Choosing operators to bound the splitting between two spin states: one B=N bond of the molecule C₂H₈BN (SMILES CBNC)

The molecule C₂H₈BN (SMILES CBNC, with its heavy atoms numbered from the left). Bond lengths in Å: B–N 1.38. We keep 4 electrons in 4 localized RHF/cc-pVDZ orbitals, and freeze the other 28. Filled in the mean field: 1 = σ(B–N), 2 = π(B–N). Empty: 3 = π*(B–N), 4 = σ*(B–N).

Let a_p and b_p remove an up and a down electron from orbital p, and E_pq = a_p†a_q + b_p†b_q. Then H = Σ h_pq E_pq + ½ Σ (pq|rs) (E_pq E_rs − δ_qr E_ps) is defined by these rounded integrals, with h_pq = h_qp and (pq|rs) = (qp|rs) = (rs|pq). Any others are set to zero. That can drop small repulsion integrals, apart from their mean field, which we add to h. With that and the rounding, this H is only a model of the active space. Energies are in millihartree.
h11 = −2732, h22 = −2082, h33 = −1321, h44 = −1304, h14 = 305, h23 = 232
(11|11) = 792, (11|22) = 576, (11|33) = 455, (11|44) = 641, (22|22) = 571, (22|33) = 393, (22|44) = 490, (33|33) = 463, (33|44) = 458, (44|44) = 583
(12|12) = 72, (13|13) = 18, (14|14) = 136, (23|23) = 81, (24|24) = 25, (34|34) = 39
(11|14) = −109, (11|23) = −64, (22|14) = −106, (22|23) = −107, (33|14) = 20, (33|23) = 22, (44|14) = −52, (44|23) = −28
(12|13) = −4, (12|24) = −15, (12|34) = 40, (13|24) = 19, (13|34) = 11, (14|23) = 80, (24|34) = 4

Let E₁ be the lowest energy of this finite-basis H for 4 electrons with total spin 0 (sector 1), and E₂ that for 4 electrons with total spin 1 (sector 2), in the same orbitals. To bound E₂ − E₁ we need both energies from both sides. ⟨H⟩ is linear in the moments γ_pq = ⟨E_pq⟩ and Γ(pq|rs) = ⟨E_pq E_rs⟩ − δ_qr γ_ps, the spin-free one- and two-electron reduced density matrices (RDMs). As H is real, we can take the state to be real, with γ_pq = γ_qp and Γ(pq|rs) = Γ(rs|pq) = Γ(qp|sr). Minimizing ⟨H⟩ over all values of the moments that meet a chosen set of necessary conditions is a semidefinite program, and gives a lower bound (the variational 2-RDM method, or bootstrap).

Our operators are the excitations E_pq, the triplet excitations M_pq = √6 b_p†a_q, the singlet pairs S_pq = b_q a_p + b_p a_q, the triplet pairs T_pq = √6 a_q a_p, the hole pairs S† and T†, and c_p = √2 a_p and c†. The square roots only clear fractions. Averaging a state over all directions of its spin leaves γ and Γ unchanged, so we always do so, for trial states too. Then γ and Γ determine the averages of our operators' products. Normal ordering gives
⟨E_pq†E_rs⟩ = δ_pr γ_qs + Γ(qp|rs)
⟨M_pq†M_rs⟩ = 3δ_pr γ_qs − Γ(qp|rs) − 2Γ(qs|rp)
⟨S_pq†S_rs⟩ = Γ(pr|qs) + Γ(ps|qr)
⟨T_pq†T_rs⟩ = Γ(pr|qs) − Γ(ps|qr)
For holes, add 2δ_pq w_rs + 2δ_rs w_pq − δ_ps w_rq − δ_rq w_ps to each Γ(pq|rs), where w = δ − γ.

The N-representability conditions that we impose are:
- Sum rules, two for the number of electrons and one for the total spin: in sector 1, Σ γ_pp = 4, Σ_r Γ(pq|rr) = 3γ_pq and Σ_r Γ(pr|rq) = 0, and in sector 2, Σ γ_pp = 4, Σ_r Γ(pq|rr) = 3γ_pq and Σ Γ(pq|qp) = −4.
- Box bounds: 0 ≤ γ_pp ≤ 2, 0 ≤ Γ(pp|qq) ≤ 4, and any other γ is within ±1 and Γ within ±2.
- ⟨A†A⟩ ≥ 0 for each single operator A above.
- The square O†O has ⟨O†O⟩ ≥ 0 for every real combination O of the operators in a chosen basis, so that their moment matrix ⟨A†B⟩ is positive semidefinite. It has a block for each type of operator, and the constant 1 counts as type E. Complete blocks give the P (S, T), Q (S†, T†) and G (E, M) conditions.

This H is small enough to diagonalize, so we do that first. To make a trial state for each sector, we take the main kets of its exact lowest state, and optimize and round their amplitudes. Each trial state, which we don't normalize, gives an upper bound. In its kets, pq creates the singlet pair a_p†b_q† + a_q†b_p†, pp creates a_p†b_p†, and a lone p creates a_p†.
ψ₁ = 200|11 22⟩ − 16|11 33⟩ − 11|22 44⟩ + 7|11 23⟩ − 6|14 23⟩ − 3|11 44⟩ + 3|12 34⟩ + 2|14 33⟩ − 2|22 33⟩ + |33 44⟩
Its energy is U₁ ≈ −6130.464, and its correlation energy, counted from its first ket, is 25. The orbitals hold 1.99, 1.98, 0.02 and 0.01 electrons.

ψ₂ = 100|11 2 3⟩ − 8|14 2 3⟩ + 6|22 1 4⟩ − 4|44 2 3⟩ − |33 1 4⟩
Its energy is U₂ ≈ −5816.492, and its correlation energy, counted from the determinant of its most occupied natural orbitals, is 8.5. The orbitals hold 1.98, 1.00, 1.00 and 0.02 electrons. We also solve each sector with complete blocks beforehand, and use those bounds and the exact energies to decide when to stop.

Each sector's gap is its U minus its lower bound, a gain is a rise of that bound, and the window on E₂ − E₁ is the sum of the two gaps. We use one basis for both sectors. We start from an empty basis, and add 20 operators by a quick search in sector 1 that, after each solve, takes the candidate with the highest estimated gain per operator. That gives this basis:
Block E: E14, E23, E32, E33, E41, E44
Block S: all but S11, S14, S22 and S23
Block S†: all but S12†, S13†, S24† and S34†
Block T: T14, T23
The bounds are then −6148.59 and −5854.2.

At each step we look for single operators or groups of up to three that would rule out either sector's minimizer, and shortlist them by cheap estimates that use the trial states. We try each candidate by solving both sectors again, and keep the one that narrows the window most per operator. Those that we show or work through are picked afterwards: the winner, the best for each sector alone, and a sample that favours the better ones. We give each with the lowest eigenvalue that its block would have at each sector's minimizer. It can gain only where that is negative. Choices are made before rounding, and ties or very near ties are broken arbitrarily. Gains, losses and computed bounds follow from the rounded gaps, so a very small gain or loss shows as zero. Moments, matrix entries, weights and other diagnostics are each rounded from unrounded values, so they can disagree in the last digits, or show as zero when small. Numbers are computed in floating point unless they are called proved. Proved bounds are rounded outwards, and their differences come from the printed numbers. By the minimizer we mean the optimal moments, taken near their analytic centre if they aren't unique.

The dual solution is a certificate: it writes ⟨H⟩ as the bound plus nonnegative terms, such as weighted squares. A term's slack is its value in ψ, so the slacks add up to the gap and show where the bound, or ψ, falls short. In a tight certificate, an operator's square can therefore have a large weight only if the operator nearly annihilates ψ. A certificate's split into squares isn't unique, so squares that we quote in different places can come from different splits.

Step 1. The gaps are 18.13 and 37.7. We try 15 candidates, and show 7.
Sector 2. Slack in each block or other part of the certificate, leaving out any that rounds to zero: box bounds 0.3, single operators 4.7, E 11.6, S 14.7, S† 3.5, T 2.9.
Sector 2. Terms with most slack, taking at most one from each block: the square of S24 − 0.39 S34 + 0.24 S13 − 0.17 S12 with weight 127 has 14; the square of E14 + 0.8 E23 + 0.49 E32 + 0.39 E33 + … with weight 145 has 9.
The minimizer in sector 2 has Γ(23|33) = −0.12 (0.00 in ψ₂; coefficient 44 in ⟨H⟩, counting every term with this moment), Γ(22|33) = 0.94, Γ(23|32) = −0.94 and Γ(33|33) = 0. For O = S23 + S33,
⟨O†O⟩ = [Γ(22|33) + Γ(23|32)] + 2Γ(33|33) + 4Γ(23|33) = 0.00 + 0.00 − 0.48 = −0.48, against less than 0.001 in ψ₂.
add | eigenvalue in sector 1 | in sector 2 | gain in sector 1 | in sector 2
E11 | −0.027 | −0.12 | 2.20 | 6.9
M11, M23 | 0.0042 | −1.2 | 0.00 | 3.3
M12, M13 | 0.0057 | −1.1 | 0.00 | 4.5
S11 | −0.036 | −0.041 | 4.64 | 3.8
S14 | −0.32 | −0.0050 | 2.15 | 0.2
S22 | −0.041 | −0.14 | 3.69 | 1.1
S23 | −0.16 | −0.31 | 1.87 | 10.9
We keep S23, which takes a singlet pair from π(B–N) and π*(B–N).

Step 2. The gaps are 16.26 and 26.80. We try 14 candidates, and show 7.
Sector 2. Slack by part: box bounds 0.2, single operators 4.2, E 3.1, S 15.0, S† 1.7, T 2.6.
Sector 2. Terms with most slack: the square of S24 − 0.37 S34 + 0.26 S13 − 0.18 S12 with weight 123 has 14; the square of E14 + 0.21 E33 + 0.13 E32 + 0.11 E44 + … with weight 435 has 3.0.
Sector 2. The off-diagonal moments that lower the minimizer's energy most, relative to ψ₂, are γ14 = −0.19 (−0.15 in ψ₂; coefficient 610 in ⟨H⟩), Γ(14|14) = −0.15 (−0.08 in ψ₂; coefficient 136 in ⟨H⟩) and Γ(12|31) = 0.94 (−0.01 in ψ₂; coefficient −8 in ⟨H⟩).
The minimizer in sector 1 has Γ(14|14) = −0.18 (−0.11 in ψ₁; coefficient 136 in ⟨H⟩), Γ(44|44) = 0.000 (0.006 in ψ₁) and Γ(11|11) = 1.97. For O = S44 + 0.1 S11,
⟨O†O⟩ = 2Γ(44|44) + 0.02Γ(11|11) + 0.4Γ(14|14) = 0.000 + 0.039 − 0.072 = −0.033, against 0.0090 in ψ₁.
add | eigenvalue 1 | eigenvalue 2 | gain 1 | gain 2
1 | −0.027 | −0.0033 | 2.04 | 0.01
E11 | −0.026 | −0.0059 | 2.07 | 0.00
M12, M13 | 0.039 | −0.89 | 0.00 | 3.11
S11 | −0.033 | −0.025 | 4.73 | 1.77
S22 | −0.044 | −0.10 | 2.94 | 0.64
S12†, S34† | −0.032 | −0.021 | 6.06 | 2.24
T12†, T13† | 0.021 | −0.87 | 0.00 | 3.02
We keep S11, which takes a singlet pair from σ(B–N). To see why S44 and S11 go together, note that S44|22 44⟩ = S11|11 22⟩. These kets have amplitudes −11 and 200 in ψ₁, so they cancel in S44 + 0.055 S11. Its square averages to 0.00092 in ψ₁, against 0.013 for S44 alone. The new certificate in sector 1 has S11 in the square of S44 + 0.15 S33 + 0.1 S23 + 0.07 S11, with weight 191, and its cross terms with S11 supply 57 of the coefficient 136 of Γ(14|14) in ⟨H⟩.

Step 3. The gaps are 11.53 and 25.03. We try 13 candidates, and show 9.
The minimizer in sector 1 has Γ(13|43) = −0.16 (0.00 in ψ₁; coefficient 22 in ⟨H⟩), Γ(11|44) = 0.01, Γ(14|41) = 0.01 and Γ(33|33) = 0.01. For O = S14 + S33,
⟨O†O⟩ = [Γ(11|44) + Γ(14|41)] + 2Γ(33|33) + 4Γ(13|43) = 0.02 + 0.02 − 0.64 = −0.60, against 0.039 in ψ₁.
add | eigenvalue 1 | eigenvalue 2 | gain 1 | gain 2
E12, E13 | 0 | −1.0 | 0.00 | 3.36
E13, E34 | −0.15 | −0.000044 | 1.93 | 0.00
E22 | −0.029 | −0.0046 | 2.14 | 0.05
M12, M13 | 0.021 | −0.91 | 0.00 | 3.17
M13, M34 | −0.44 | 0.046 | 1.96 | 0.00
S14 | −0.29 | −0.010 | 2.40 | 0.51
S22 | −0.040 | −0.14 | 2.09 | 0.80
S12†, S13† | −0.0040 | −1.0 | 0.22 | 3.38
T12†, T13† | 0.019 | −0.90 | 0.00 | 3.13
We keep S14, which takes a singlet pair from σ(B–N) and σ*(B–N). Since S14 takes an electron from the nearly empty σ*(B–N), it nearly annihilates ψ₁, and its square averages to only 0.012 there. The new certificate in sector 1 has S14 in the square of S44 + 0.16 S33 + 0.15 S14 + 0.11 S23 + …, with weight 181, and its cross terms with S14 supply 17 of the coefficient 22 of Γ(13|43) in ⟨H⟩.

Step 4. The gaps are 9.13 and 24.52. We try 12 candidates, and show 6.
Sector 1. Terms with most slack: the square of S24 + 0.13 S13 − 0.11 S34 − 0.04 S12 with weight 274 has 2.6; the square of E14 + 0.68 E23 + 0.16 E32 + 0.13 E41 + … with weight 197 has 1.4.
The minimizer in sector 1 has Γ(14|32) = 0.033 (0.020 in ψ₁; coefficient 160 in ⟨H⟩) and Γ(11|23) = 0.28 (0.12 in ψ₁; coefficient −128 in ⟨H⟩). For A = E23, B = E14 and C = E11,
⟨A†A⟩ = γ33 + Γ(23|32) = 0.0401
⟨A†B⟩ = Γ(14|32) = 0.0333, ⟨B†B⟩ = γ44 + Γ(14|41) = 0.031
⟨A†C⟩ = Γ(11|23) = 0.282, ⟨B†C⟩ = γ14 + Γ(11|14) = 0.061, ⟨C†C⟩ = γ11 + Γ(11|11) = 3.95
So O = A − 0.8B − 0.06C has ⟨O†O⟩ = −0.0071, against 0.0062 in ψ₁.
add | eigenvalue 1 | eigenvalue 2 | gain 1 | gain 2
E11 | −0.026 | −0.0031 | 2.30 | 0.13
E22 | −0.027 | −0.0040 | 2.26 | 0.11
M22, M32 | −0.024 | 2.0 | 0.72 | 0.00
S22 | −0.038 | −0.15 | 2.07 | 0.89
S12†, S13† | −0.0020 | −1.0 | 0.09 | 3.44
T12†, T13† | 0.015 | −0.90 | 0.00 | 3.19
We keep S22, which takes a singlet pair from π(B–N). Note that S33|11 33⟩ = S22|11 22⟩. These kets have amplitudes −16 and 200 in ψ₁, so they cancel in S33 + 0.08 S22. Its square averages to 0.0012 in ψ₁, against 0.026 for S33 alone. The new certificate in sector 1 has S22 in the square of S33 + 0.38 S44 + 0.12 S23 + 0.1 S22 + …, with weight 132, and its cross terms with S22 supply 51 of the coefficient 81 of Γ(23|23) in ⟨H⟩.

Step 5. The gaps are 7.06 and 23.63. We try 11 candidates, and show 9.
The minimizer in sector 2 has Γ(12|31) = 0.96 (−0.01 in ψ₂; coefficient −8 in ⟨H⟩). For A = T12† and B = T13†,
⟨A†A⟩ = 6 − 3γ11 − 3γ22 + Γ(11|22) − Γ(12|21) = 0.06
⟨A†B⟩ = −3γ23 + Γ(11|23) − Γ(12|31) = −0.96, ⟨B†B⟩ = 6 − 3γ11 − 3γ33 + Γ(11|33) − Γ(13|31) = 0.06
So O = A + B has ⟨O†O⟩ = −1.8, against 0.07 in ψ₂.
add | eigenvalue 1 | eigenvalue 2 | gain 1 | gain 2
1 | −0.026 | −0.00048 | 2.76 | 0.03
E12, E13 | −0.0057 | −1.0 | 0.09 | 3.32
E22 | −0.027 | −0.00054 | 2.80 | 0.04
M11, M44 | −0.021 | 0.0051 | 1.36 | 0.00
M12, M13 | 0.032 | −0.92 | 0.00 | 3.13
M14, M22, M23 | −0.042 | −0.016 | 0.60 | 0.13
M22, M33 | −0.021 | 2.0 | 1.36 | 0.00
S12†, S13† | −0.0010 | −1.0 | 0.00 | 3.34
T12†, T13† | 0.0072 | −0.91 | 0.00 | 3.10
We keep E22, which counts the electrons in π(B–N).

Step 6. The gaps are 4.26 and 23.59. We try 10 candidates, and show 6.
Sector 1. Terms with most slack: the square of S24 + 0.18 S13 + … with weight 213 has 1.8; the square of E14 + 0.33 E23 + 0.2 E33 + 0.11 E32 + … with weight 416 has 0.6; the square of S23† + 0.84 S14† − 0.24 S22† + 0.1 S11† + … with weight 33 has 0.41.
The minimizer in sector 2 has Γ(12|31) = 0.97 (−0.01 in ψ₂; coefficient −8 in ⟨H⟩), γ22 = 1.01, γ23 = 0.00, γ33 = 0.99, Γ(12|21) = −1.01 and Γ(13|31) = −0.99. For O = E12 − E13,
⟨O†O⟩ = [γ22 + Γ(12|21)] + [γ33 + Γ(13|31)] − 2[γ23 + Γ(12|31)] = 0.00 + 0.00 − 1.94 = −1.94, against 0.03 in ψ₂.
add | eigenvalue 1 | eigenvalue 2 | gain 1 | gain 2
E12, E13 | −0.0036 | −1.0 | 0.04 | 3.36
M11, M22, M33 | −0.026 | 0.063 | 0.94 | 0.00
M11, M44 | −0.018 | 0.0052 | 0.94 | 0.00
M12, M13 | 0.029 | −0.92 | 0.00 | 3.17
S12†, S13† | −0.0058 | −1.0 | 0.02 | 3.37
T12†, T13† | 0.013 | −0.91 | 0.00 | 3.14
We keep E12 and E13. Since E12 puts an electron into the nearly full σ(B–N), it nearly annihilates ψ₂, and its square averages to only 0.011 there. The new certificate in sector 2 has E12 in the square of E12 − 0.51 E13, with weight 3.6, and its cross terms with E12 supply −3.7 of the coefficient −8 of Γ(12|31) in ⟨H⟩.

Step 7. The gaps are 4.22 and 20.23. We try 16 candidates, and show 7.
The minimizer in sector 2 has Γ(12|34) = −0.20 (−0.06 in ψ₂; coefficient 80 in ⟨H⟩), γ22 = 1.000, γ33 = 1.00, Γ(12|21) = −1.000 and Γ(34|43) = −0.02. For O = E12 + 0.2 E43,
⟨O†O⟩ = [γ22 + Γ(12|21)] + 0.04[γ33 + Γ(34|43)] + 0.4Γ(12|34) = 0.000 + 0.039 − 0.080 = −0.041, against 0.027 in ψ₂.
add | eigenvalue 1 | eigenvalue 2 | gain 1 | gain 2
E31 | −0.00054 | 0 | 0.02 | 0.00
E34, E42 | −0.0016 | −0.12 | 0.05 | 8.89
E42 | −0.0015 | −0.076 | 0.04 | 6.99
E43 | −0.016 | −0.059 | 1.60 | 5.58
M11, M22, M44 | −0.025 | 0.0052 | 0.90 | 0.00
M11, M44 | −0.018 | 0.0053 | 0.90 | 0.00
S12†, S13†, S24† | −0.0063 | −0.10 | 0.06 | 10.89
We keep E43, which moves an electron from π*(B–N) to σ*(B–N). Note that E12|22 1 4⟩ = −E43|11 2 3⟩. These kets have amplitudes 6 and 100 in ψ₂, so they cancel in E12 + 0.06 E43. Its square averages to 0.0078 in ψ₂, against 0.011 for E12 alone. The new certificate in sector 2 has E43 in the square of E12 − 0.7 E13 + 0.14 E43, with weight 141, and its cross terms with E43 supply 40 of the coefficient 80 of Γ(12|34) in ⟨H⟩.

Step 8. The gaps are 2.617 and 14.65. We try 15 candidates, and show 8.
Sector 1. Slack by part: single operators 0.36, E 0.58, S 1.31, S† 0.26, T 0.11.
Sector 1. Terms with most slack: the square of S24 − 0.27 S13 + 0.27 S34 + 0.03 S12 with weight 146 has 0.8; the square of E12 + 0.72 E43 + 0.48 E13 with weight 95 has 0.26.
Sector 2. Terms with most slack: the square of S24 − 0.48 S34 − 0.12 S12 + 0.04 S13 with weight 168 has 6.3; the square of T14 + 0.07 T23 with weight 141 has 2.6; the square of E12 − 0.12 E13 + 0.1 E43 with weight 206 has 1.9.
The minimizer in sector 2 has Γ(12|24) = 0.25 (0.08 in ψ₂; coefficient −30 in ⟨H⟩), γ22 = 1.003, Γ(12|21) = −0.995 and Γ(24|42) = −0.03. For O = E12 − 0.2 E42,
⟨O†O⟩ = [γ22 + Γ(12|21)] + 0.04[γ22 + Γ(24|42)] − 0.4Γ(12|24) = 0.008 + 0.039 − 0.100 = −0.053, against 0.021 in ψ₂.
add | eigenvalue 1 | eigenvalue 2 | gain 1 | gain 2
E21 | −0.00035 | −0.000074 | 0.031 | 0.01
E24 | −0.0051 | −0.071 | 0.416 | 1.56
E34 | −0.00016 | −0.060 | 0.016 | 1.51
E34, E42 | −0.0019 | −0.10 | 0.249 | 8.44
E42 | −0.0018 | −0.065 | 0.243 | 6.80
M14, M32, M41 | −0.0016 | −0.012 | 0.034 | 0.23
S12†, S24†, S34† | −0.0013 | −0.066 | 0.015 | 4.30
T12, T13, T24 | −0.0027 | 0 | 0.114 | 0.00
We keep E42, which moves an electron from π(B–N) to σ*(B–N). Note that E12|14 2 3⟩ = −E42|11 2 3⟩. These kets have amplitudes −8 and 100 in ψ₂, so they cancel in E12 − 0.08 E42. Its square averages to 0.0057 in ψ₂, against 0.011 for E12 alone. The new certificate in sector 2 has E42 in the square of E12 − 0.38 E13 + 0.11 E43 − 0.11 E42, with weight 217, and its cross terms with E42 supply 18 of the coefficient 38 of Γ(13|24) in ⟨H⟩.

Step 9. The gaps are 2.374 and 7.85. We try 14 candidates, and show 9.
Sector 2. Terms with most slack: the square of T14 + 0.08 T23 with weight 139 has 2.6; the square of E14 + 0.21 E33 + 0.16 E23 + 0.15 E32 + … with weight 437 has 1.1; the square of S34 + 0.09 S13 − 0.06 S24 + 0.04 S12 with weight 215 has 0.7.
The minimizer in sector 1 has Γ(13|31) = −0.0229 (−0.0209 in ψ₁; coefficient 18 in ⟨H⟩). For A = E13, B = E12 and C = E31,
⟨A†A⟩ = γ33 + Γ(13|31) = 0.00034
⟨A†B⟩ = γ23 + Γ(12|31) = −0.0019, ⟨B†B⟩ = γ22 + Γ(12|21) = 0.014
⟨A†C⟩ = Γ(13|13) = −0.033, ⟨B†C⟩ = Γ(12|13) = 0.00, ⟨C†C⟩ = γ11 + Γ(13|31) = 1.96
So O = A + 0.1B + 0.02C has ⟨O†O⟩ = −0.00044, against 0.00078 in ψ₁.
add | eigenvalue 1 | eigenvalue 2 | gain 1 | gain 2
E21 | −0.00022 | −0.000063 | 0.019 | 0.02
E24 | −0.0056 | −0.074 | 0.522 | 1.67
E31 | −0.00057 | −0.000056 | 0.046 | 0.02
E34 | −0.000071 | −0.063 | 0.006 | 1.64
M13, M21, M24 | 0.0059 | −0.058 | 0.000 | 1.08
M13, M21, M34 | −0.00063 | 0.022 | 0.002 | 0.00
M13, M24 | 0.0089 | −0.050 | 0.000 | 0.73
M14, M32, M41 | −0.00064 | 0.0022 | 0.006 | 0.00
T12, T13, T24 | −0.00018 | 0 | 0.001 | 0.00
We keep E24, which moves an electron from σ*(B–N) to π(B–N).

Step 10. The gaps are 1.852 and 6.18. We try 13 candidates, and show 10.
The minimizer in sector 2 has Γ(24|42) = −0.023 (−0.011 in ψ₂; coefficient 25 in ⟨H⟩), Γ(24|43) = 0.012 (0.006 in ψ₂; coefficient 8 in ⟨H⟩), γ44 = 0.0230 and Γ(34|43) = −0.004. For O = E24 − 0.5 E34,
⟨O†O⟩ = [γ44 + Γ(24|42)] + 0.25[γ44 + Γ(34|43)] − Γ(24|43) = 0.0000 + 0.0048 − 0.0120 = −0.0072, against 0.0053 in ψ₂.
add | eigenvalue 1 | eigenvalue 2 | gain 1 | gain 2
1 | −0.00064 | 0 | 0.050 | 0.00
E11 | −0.0020 | 0 | 0.050 | 0.00
E21 | −0.00077 | −0.0026 | 0.091 | 0.09
E21, E31, E34 | −0.0051 | −0.0061 | 0.339 | 0.48
E21, E34 | −0.0047 | −0.0061 | 0.292 | 0.47
E34 | −0.0010 | −0.0059 | 0.113 | 0.46
M12, M34, M43 | −0.0038 | 0.046 | 0.038 | 0.00
S12†, S13†, S24† | −0.00087 | −0.0032 | 0.021 | 0.13
S12†, S24† | 0 | −0.0025 | 0.000 | 0.08
S12†, S24†, S34† | −0.0014 | −0.0042 | 0.022 | 0.16
We keep E34, which moves an electron from σ*(B–N) to π*(B–N).

Step 11. The gaps are 1.739 and 5.72. We try 11 candidates, and show 8.
Sector 2. Terms with most slack: the square of E14 + 0.21 E33 + 0.15 E32 + 0.14 E23 + … with weight 419 has 1.0; the square of T14 with weight 120 has 0.9.
The minimizer in sector 1 has Γ(14|22) = 0.002 (−0.005 in ψ₁; coefficient −212 in ⟨H⟩) and Γ(11|33) = 0.0346 (0.0365 in ψ₁). For A = S13†, B = S24† and C = S12†,
⟨A†A⟩ = 2 − γ11 − γ33 + Γ(11|33) + Γ(13|31) = 0.0021
⟨A†B⟩ = Γ(12|34) + Γ(14|32) = 0.0044, ⟨B†B⟩ = 2 − γ22 − γ44 + Γ(22|44) + Γ(24|42) = 0.0118
⟨A†C⟩ = −γ23 + Γ(11|23) + Γ(12|31) = −0.0005, ⟨B†C⟩ = −γ14 + Γ(12|24) + Γ(14|22) = 0.0089, ⟨C†C⟩ = 2 − γ11 − γ22 + Γ(11|22) + Γ(12|21) = 0.0120
So O = A − 0.7B + 0.5C has ⟨O†O⟩ = −0.0020, against 0.0067 in ψ₁.
add | eigenvalue 1 | eigenvalue 2 | gain 1 | gain 2
1 | −0.00077 | −0.000004 | 0.084 | 0.01
E11 | −0.0024 | −0.000009 | 0.084 | 0.01
E21 | −0.0028 | −0.000014 | 0.179 | 0.01
E21, E31 | −0.0033 | −0.00066 | 0.226 | 0.02
E31 | −0.00070 | −0.00018 | 0.067 | 0.02
M14, M23, M41 | 0.0037 | −0.015 | 0.000 | 1.31
S12†, S13†, S24† | −0.0011 | 0 | 0.032 | 0.00
S13†, S24†, S34† | 0 | −0.00052 | 0.000 | 0.01
We keep M14, M23 and M41. Note that M14|44 2 3⟩ = −M41|11 2 3⟩. These kets have amplitudes −4 and 100 in ψ₂, so they cancel in M14 − 0.04 M41. Its square averages to 0.0073 in ψ₂, against 0.017 for M14 alone. The new certificate in sector 2 has M41 in the square of M14 − 0.07 M41 − 0.06 M23, with weight 130, and its cross terms with M41 supply 52 of the coefficient 136 of Γ(14|14) in ⟨H⟩.

Step 12. The gaps are 1.739 and 4.41. We try 13 candidates, and show 5.
Sector 2. Slack by part: single operators 0.01, E 2.56, M 0.63, S 0.90, S† 0.10, T 0.21.
The minimizer in sector 1 has Γ(13|24) = −0.02 (0.03 in ψ₁; coefficient 38 in ⟨H⟩) and Γ(14|14) = −0.120 (−0.109 in ψ₁; coefficient 136 in ⟨H⟩). For A = M14, B = M41 and C = M32,
⟨A†A⟩ = 3γ44 − 2Γ(11|44) − Γ(14|41) = 0.0256
⟨A†B⟩ = −3Γ(14|14) = 0.361, ⟨B†B⟩ = 3γ11 − 2Γ(11|44) − Γ(14|41) = 5.95
⟨A†C⟩ = −2Γ(13|24) − Γ(14|23) = 0.179, ⟨B†C⟩ = −2Γ(12|34) − Γ(14|32) = 0.01, ⟨C†C⟩ = 3γ22 − 2Γ(22|33) − Γ(23|32) = 5.91
So O = A − 0.06B − 0.03C has ⟨O†O⟩ = −0.0017, against 0.0016 in ψ₁.
add | eigenvalue 1 | eigenvalue 2 | gain 1 | gain 2
E11 | −0.0024 | −0.0043 | 0.084 | 0.19
E21 | −0.0028 | −0.0014 | 0.179 | 0.09
E31 | −0.00070 | −0.000062 | 0.067 | 0.00
M32 | −0.015 | −0.0028 | 0.686 | 0.22
M44 | 0.0033 | −0.000017 | 0.000 | 0.00
We keep M32, which moves an electron from π(B–N) to π*(B–N) and flips its spin.

Step 13. The gaps are 1.053 and 4.19. We try 14 candidates, and show 8.
Sector 1. Slack by part: single operators 0.17, E 0.59, M 0.04, S 0.14, S† 0.05, T 0.06.
The minimizer in sector 1 has Γ(13|31) = −0.0225 (−0.0209 in ψ₁; coefficient 18 in ⟨H⟩) and Γ(13|13) = −0.038 (−0.020 in ψ₁; coefficient 18 in ⟨H⟩). For A = E13, B = E31 and C = E42,
⟨A†A⟩ = γ33 + Γ(13|31) = 0.00034
⟨A†B⟩ = Γ(13|13) = −0.038, ⟨B†B⟩ = γ11 + Γ(13|31) = 1.96
⟨A†C⟩ = Γ(13|24) = 0.026, ⟨B†C⟩ = Γ(13|42) = 0.00, ⟨C†C⟩ = γ22 + Γ(24|42) = 1.97
So O = A + 0.02B − 0.01C has ⟨O†O⟩ = −0.00072, against 0.00050 in ψ₁.
add | eigenvalue 1 | eigenvalue 2 | gain 1 | gain 2
E11 | −0.0020 | −0.0051 | 0.035 | 0.23
E21 | −0.0032 | −0.0018 | 0.240 | 0.10
E31 | −0.0011 | −0.00017 | 0.015 | 0.01
M11 | −0.00014 | −0.000042 | 0.004 | 0.00
M22 | −0.0045 | −0.00019 | 0.143 | 0.02
M22, M33 | −0.0046 | −0.00092 | 0.170 | 0.07
M33 | −0.0032 | −0.00044 | 0.112 | 0.04
M44 | −0.00083 | −0.000028 | 0.044 | 0.00
We keep E21, which moves an electron from σ(B–N) to π(B–N). The new certificate in sector 1 has E21 in the square of E12 + 0.77 E43 − 0.3 E34 − 0.2 E21 + …, with weight 140, and its cross terms with E21 supply 16 of the coefficient 80 of Γ(12|34) in ⟨H⟩.

With 16 operators added, the gaps are 0.813 and 4.09. We stop here, because little is left to gain in this way. Complete blocks would leave 0.412 and 3.58. This is what each of the earlier choices is now worth:
operators | loss in sector 1 if removed | in sector 2
S23 | 0.447 | 2.31
S11 | 1.049 | 2.44
S14 | 0.142 | 0.91
S22 | 0.804 | 0.15
E22 | 3.56 | 5.34
E12, E13 | 1.191 | 16.41
E43 | 0.664 | 2.85
E42 | 0.334 | 5.85
E24 | 0.923 | 1.04
E34 | 0.265 | 0.87
M14, M23, M41 | 0.747 | 1.62
M32 | 0.747 | 0.23

The sum-of-squares certificate for the conditions that we chose, rounded to rational numbers and verified in exact arithmetic, proves E₁ ≥ −6131.277. These are some of its main squares:
weight | operator | slack
562 | E14 + 0.2 E23 + 0.17 E33 + 0.09 E32 + … | 0.17
138 | E12 + 0.76 E43 − 0.3 E34 − 0.2 E21 + … | 0.08
138 | E23 + 0.11 E33 + 0.1 E44 + 0.08 E32 + … | 0.08
64 | M14 + 0.61 M23 − 0.07 M32 − 0.06 M41 | 0.04

The sum-of-squares certificate for the conditions that we chose, rounded to rational numbers and verified in exact arithmetic, proves E₂ ≥ −5820.58. These are some of its main squares:
weight | operator | slack
248 | E12 − 0.68 E24 + 0.27 E34 − 0.09 E42 + … | 0.97
132 | M14 − 0.07 M41 − 0.06 M23 + … | 0.70
83 | S14 + 0.57 S44 + 0.11 S11 + 0.05 S23 + … | 0.04
58 | S14† − 0.66 S11† − 0.12 S44† − 0.05 S33† | 0.04

With the trial states, we have proved −6131.28 ≤ E₁ ≤ −6130.46 and −5820.58 ≤ E₂ ≤ −5816.49, and so 309.88 ≤ E₂ − E₁ ≤ 314.79. In particular, sector 1 is the lower. This holds for this rounded H, and is not a bound for the real molecule. Our earlier diagonalization gave E₂ − E₁ ≈ 313.74.